A particle in a polyiamond of 27 triangles

·· ▲A ▼B ▲C ▼D ·· ·· ·· ·· ··
·· ▼E ▲F ▼G ▲H ▼I ▲J ·· ·· ··
▼K ▲L ▼M ▲N ▼O ▲P ▼Q ▲R ▼S ▲T
·· ▼U ·· ▼V ▲W ▼X ▲Y ·· ▲Z ▼a

These equilateral triangles of side 1 are joined along their common edges. Bound the lowest eigenvalue λ₁ of the continuum −∇² with hard walls. Then enclose the next levels.

Bounds are rounded outwards (lower ones down, upper ones up), and the tabulated levels μ are rounded down. Gaps and ratios come from the printed bounds.

The area is 27√3/4, so Faber–Krahn gives λ₁ ≥ 1.554. Along the three lattice directions, chord lengths ℓ are at most (5, 4, 4) in M; (5, 4, 3) in N, O and P; (4, 4, 3) in F and G. Each chord costs at least π²/ℓ², |∇ψ|² is 2/3 of the three squared derivatives' sum, and no triangle, listed or not, has a smaller Σ1/ℓ² than the first, so λ₁ ≥ (2π²/3)(1/25 + 1/16 + 1/16) ≥ 1.085.

Crouzeix–Raviart functions are linear on each triangle and match only at edge midpoints. Their lowest level μ obeys μu = 16u − 4s, where s sums u over the other edges of an edge's two triangles. By Collatz–Wielandt, the largest s/u for any positive u on the 30 inner edges bounds μ from below:

edge | u | s | s/u ≤
AB | 15 | 20 + 32 = 52 | 3.467
AE | 20 | 15 + 54 = 69 | 3.450
BC | 32 | 15 + 29 + 67 = 111 | 3.469
CD | 29 | 32 + 67 = 99 | 3.414
CG | 67 | 32 + 29 + 84 + 89 = 234 | 3.493
EF | 54 | 20 + 84 + 83 = 187 | 3.463
FG | 84 | 67 + 54 + 83 + 89 = 293 | 3.489
FM | 83 | 54 + 84 + 64 + 88 = 290 | 3.494
GH | 89 | 67 + 84 + 62 + 98 = 311 | 3.495
HI | 62 | 89 + 98 + 29 = 216 | 3.484
HO | 98 | 89 + 62 + 98 + 93 = 342 | 3.490
IJ | 29 | 62 + 37 = 99 | 3.414
JQ | 37 | 29 + 65 + 33 = 127 | 3.433
KL | 26 | 64 + 26 = 90 | 3.462
LM | 64 | 83 + 26 + 26 + 88 = 223 | 3.485
LU | 26 | 26 + 64 = 90 | 3.462
MN | 88 | 83 + 64 + 98 + 62 = 307 | 3.489
NO | 98 | 98 + 88 + 62 + 93 = 341 | 3.480
NV | 62 | 88 + 98 + 28 = 214 | 3.452
OP | 93 | 98 + 98 + 65 + 64 = 325 | 3.495
PQ | 65 | 37 + 93 + 64 + 33 = 227 | 3.493
PX | 64 | 93 + 65 + 35 + 29 = 222 | 3.469
QR | 33 | 37 + 65 + 11 = 113 | 3.425
RS | 11 | 33 + 4 = 37 | 3.364
ST | 4 | 11 + 2 = 13 | 3.250
Ta | 2 | 4 + 1 = 5 | 2.500
VW | 28 | 62 + 35 = 97 | 3.465
WX | 35 | 64 + 28 + 29 = 121 | 3.458
XY | 29 | 64 + 35 = 99 | 3.414
Za | 1 | 2 | 2.000

So μ ≥ 16 − 4×325/93 = 188/93, from OP. Liu's bound 1/λ₁ ≤ 1/μ + (0.1893h)² allows for what such functions miss on triangles of side h. With h = 1 it gives λ₁ ≥ 1.884. From above, take a continuous piecewise linear ψ with these values on the lattice with h = 1/2, where dots lie on the wall:

         ·   ·   ·   ·   ·
       ·   4   5   3   ·
     ·   4   9   9   ·   ·   ·
       ·   8  14  14  11   7   ·
 ·   ·   ·  12  18  19  15   7   ·   ·   ·
   ·   1   6  13  19  18  11   4   1   0   ·
     ·   1   ·  11  14  11   ·   ·   ·   0   ·
       ·   ·   ·   6   7   4   ·   ·   0   ·
         ·       ·   ·   ·   ·   ·   ·   ·

With Σψ² = 3526 and Σψψ′ = 8761 over neighbouring pairs, λ₁ ≤ 32(10578 − 8761)/(10578 + 8761) ≤ 3.007. On finer meshes, the same two methods give:

h | edges | μ | lower | upper | gap/upper | time
1/2 | 141 | 2.3957 | 2.345 | 2.996 | 22% | 20 ms
1/4 | 606 | 2.5377 | 2.523 | 2.771 | 8.9% | 30 ms
1/8 | 2508 | 2.598 | 2.594 | 2.693 | 3.7% | 70 ms
1/16 | 10200 | 2.623 | 2.622 | 2.663 | 1.5% | 1.2 s (also bounding λ₂ to λ₉)

The finest mesh also proves λ₂ ≥ ρ = 5. For a normalized trial state u of energy Λ < ρ and a field σ with div σ = −Λu, let η² = ∫|σ − ∇u|². Lehmann–Goerisch gives 1/λ₁ ≤ 1/Λ + ρη²/(Λ²(ρ − Λ)).

degree | triangles | η² | lower | upper Λ | gap/upper | time
2 | 108 | 0.077 | 2.53 | 2.696 | 6.2% | 20 ms
4 | 108 | 0.0201 | 2.612 | 2.6551 | 1.6% | 30 ms
2 | 252, graded | 0.0105 | 2.629 | 2.652 | 0.87% | 30 ms
4 | 396, graded | 9.4×10⁻⁵ | 2.64251 | 2.642712 | 0.0076% | 80 ms

With λ₆ ≥ 12.7 and five trial states of degree 4, the matrix form of the same bound gives:

level | Liu, h = 1/16 | lower | upper | upper over λ₁'s
2 | 5.007 | 5.03482 | 5.03523 | 1.91
3 | 7.236 | 7.2890 | 7.2902 | 2.76
4 | 8.465 | 8.49248 | 8.49292 | 3.21
5 | 10.17 | 10.2660 | 10.2703 | 3.89